Kambe's coupling scheme for a Heisenberg magnet on a graph of seven sites and 13 bonds

Site i has spin sᵢ and spin vector Sᵢ (ħ = 1). Find the lowest eigenvalue E₀, and the fields h at which the magnetization jumps when −hΣᵢ Sᵢᶻ is added, for
  (a) H = 3S₁·S₅ + 3S₁·S₆ + 3S₁·S₇ + 3S₂·S₅ + 3S₂·S₆ + 3S₂·S₇ − 2S₃·S₄ + 3S₃·S₅ + 3S₃·S₆ + 3S₃·S₇ + 3S₄·S₅ + 3S₄·S₆ + 3S₄·S₇, with all spins 1/2
  (b) H = 2S₁·S₅ + 2S₁·S₆ + 2S₁·S₇ + 2S₂·S₅ + 2S₂·S₆ + 2S₂·S₇ + S₃·S₄ + 2S₃·S₅ + 2S₃·S₆ + 2S₃·S₇ + 2S₄·S₅ + 2S₄·S₆ + 2S₄·S₇, with all spins 1/2
  (c) H = 3S₁·S₅ + 3S₁·S₆ + 3S₁·S₇ + 3S₂·S₅ + 3S₂·S₆ + 3S₂·S₇ + 2S₃·S₄ + 3S₃·S₅ + 3S₃·S₆ + 3S₃·S₇ + 3S₄·S₅ + 3S₄·S₆ + 3S₄·S₇, with all spins 1/2
  (d) H = 3S₁·S₅ + 3S₁·S₆ + 3S₁·S₇ + 3S₂·S₅ + 3S₂·S₆ + 3S₂·S₇ − S₃·S₄ + 3S₃·S₅ + 3S₃·S₆ + 3S₃·S₇ + 3S₄·S₅ + 3S₄·S₆ + 3S₄·S₇, with all spins 1/2

(a) Let A = S₁ + S₂, B = S₃ + S₄, C = A + B, D = S₅ + S₆, F = D + S₇, S = C + F. Then
  H = −2S₃·S₄ + 3C·F = −B² − (3/2)C² − (3/2)F² + (3/2)S² + 3/2.
These squares commute, a group of spin p has the square p(p + 1), and only the triangle rule ties their spins. For each spin of each group, keep the least sum of the terms within it, with the spins of its two parts that reach it:
  For A, spin 0 gives 0; 1 gives 0
  For B, spin 0 gives 0; 1 gives −2
  For C, spin 0 from (1, 1) gives −2; 1 from (0, 1) gives −2 − 3 = −5; 2 from (1, 1) gives −2 − 9 = −11
  For D, spin 0 gives 0; 1 gives 0
  For F, spin 1/2 from (0, 1/2) gives −9/8; 3/2 from (1, 1/2) gives −45/8
  For S, spin 1/2 from (2, 3/2) gives −11 − 45/8 + 9/8 = −31/2; 3/2 from (2, 3/2) gives −11 − 45/8 + 45/8 = −11; 5/2 from (2, 3/2) gives −11 − 45/8 + 105/8 = −7/2; 7/2 from (2, 3/2) gives −11 − 45/8 + 189/8 = 7

So E₀ = −31/2 + 3/2 = −14, at total spin 1/2. Every square is at its own optimum. The slopes of the lower convex hull of the last line are the fields: the magnetization jumps to 3/2 at h = 9/2, to 5/2 at h = 15/2 and to 7/2 at h = 21/2.

(b) With the same groups,
  H = S₃·S₄ + 2C·F = (1/2)B² − C² − F² + S² − 3/4.
The least partial sums are
  For A, spin 0 gives 0; 1 gives 0
  For B, spin 0 gives 0; 1 gives 1
  For C, spin 0 from (0, 0) gives 0; 1 from (1, 0) gives −2; 2 from (1, 1) gives 1 − 6 = −5
  For D, spin 0 gives 0; 1 gives 0
  For F, spin 1/2 from (0, 1/2) gives −3/4; 3/2 from (1, 1/2) gives −15/4
  For S, spin 1/2 from (2, 3/2) gives −5 − 15/4 + 3/4 = −8; 3/2 from (2, 3/2) gives −5 − 15/4 + 15/4 = −5; 5/2 from (2, 3/2) gives −5 − 15/4 + 35/4 = 0; 7/2 from (2, 3/2) gives −5 − 15/4 + 63/4 = 7

So E₀ = −8 − 3/4 = −35/4, at total spin 1/2. Minimizing each square separately would give −39/4, 11% too low. The magnetization jumps to 3/2 at h = 3, to 5/2 at h = 5 and to 7/2 at h = 7.

(c) With the same groups,
  H = 2S₃·S₄ + 3C·F = B² − (3/2)C² − (3/2)F² + (3/2)S² − 3/2.
The least partial sums are
  For A, spin 0 gives 0; 1 gives 0
  For B, spin 0 gives 0; 1 gives 2
  For C, spin 0 from (0, 0) gives 0; 1 from (1, 0) gives −3; 2 from (1, 1) gives 2 − 9 = −7
  For D, spin 0 gives 0; 1 gives 0
  For F, spin 1/2 from (0, 1/2) gives −9/8; 3/2 from (1, 1/2) gives −45/8
  For S, spin 1/2 from (2, 3/2) gives −7 − 45/8 + 9/8 = −23/2; 3/2 from (2, 3/2) gives −7 − 45/8 + 45/8 = −7; 5/2 from (2, 3/2) gives −7 − 45/8 + 105/8 = 1/2; 7/2 from (2, 3/2) gives −7 − 45/8 + 189/8 = 11

So E₀ = −23/2 − 3/2 = −13, at total spin 1/2. Minimizing each square separately would give −15, 15% too low. The magnetization jumps to 3/2 at h = 9/2, to 5/2 at h = 15/2 and to 7/2 at h = 21/2.

(d) With the same groups,
  H = −S₃·S₄ + 3C·F = −(1/2)B² − (3/2)C² − (3/2)F² + (3/2)S² + 3/4.
The least partial sums are
  For A, spin 0 gives 0; 1 gives 0
  For B, spin 0 gives 0; 1 gives −1
  For C, spin 0 from (1, 1) gives −1; 1 from (0, 1) gives −1 − 3 = −4; 2 from (1, 1) gives −1 − 9 = −10
  For D, spin 0 gives 0; 1 gives 0
  For F, spin 1/2 from (0, 1/2) gives −9/8; 3/2 from (1, 1/2) gives −45/8
  For S, spin 1/2 from (2, 3/2) gives −10 − 45/8 + 9/8 = −29/2; 3/2 from (2, 3/2) gives −10 − 45/8 + 45/8 = −10; 5/2 from (2, 3/2) gives −10 − 45/8 + 105/8 = −5/2; 7/2 from (2, 3/2) gives −10 − 45/8 + 189/8 = 8

So E₀ = −29/2 + 3/4 = −55/4, at total spin 1/2. Every square is at its own optimum. The magnetization jumps to 3/2 at h = 9/2, to 5/2 at h = 15/2 and to 7/2 at h = 21/2.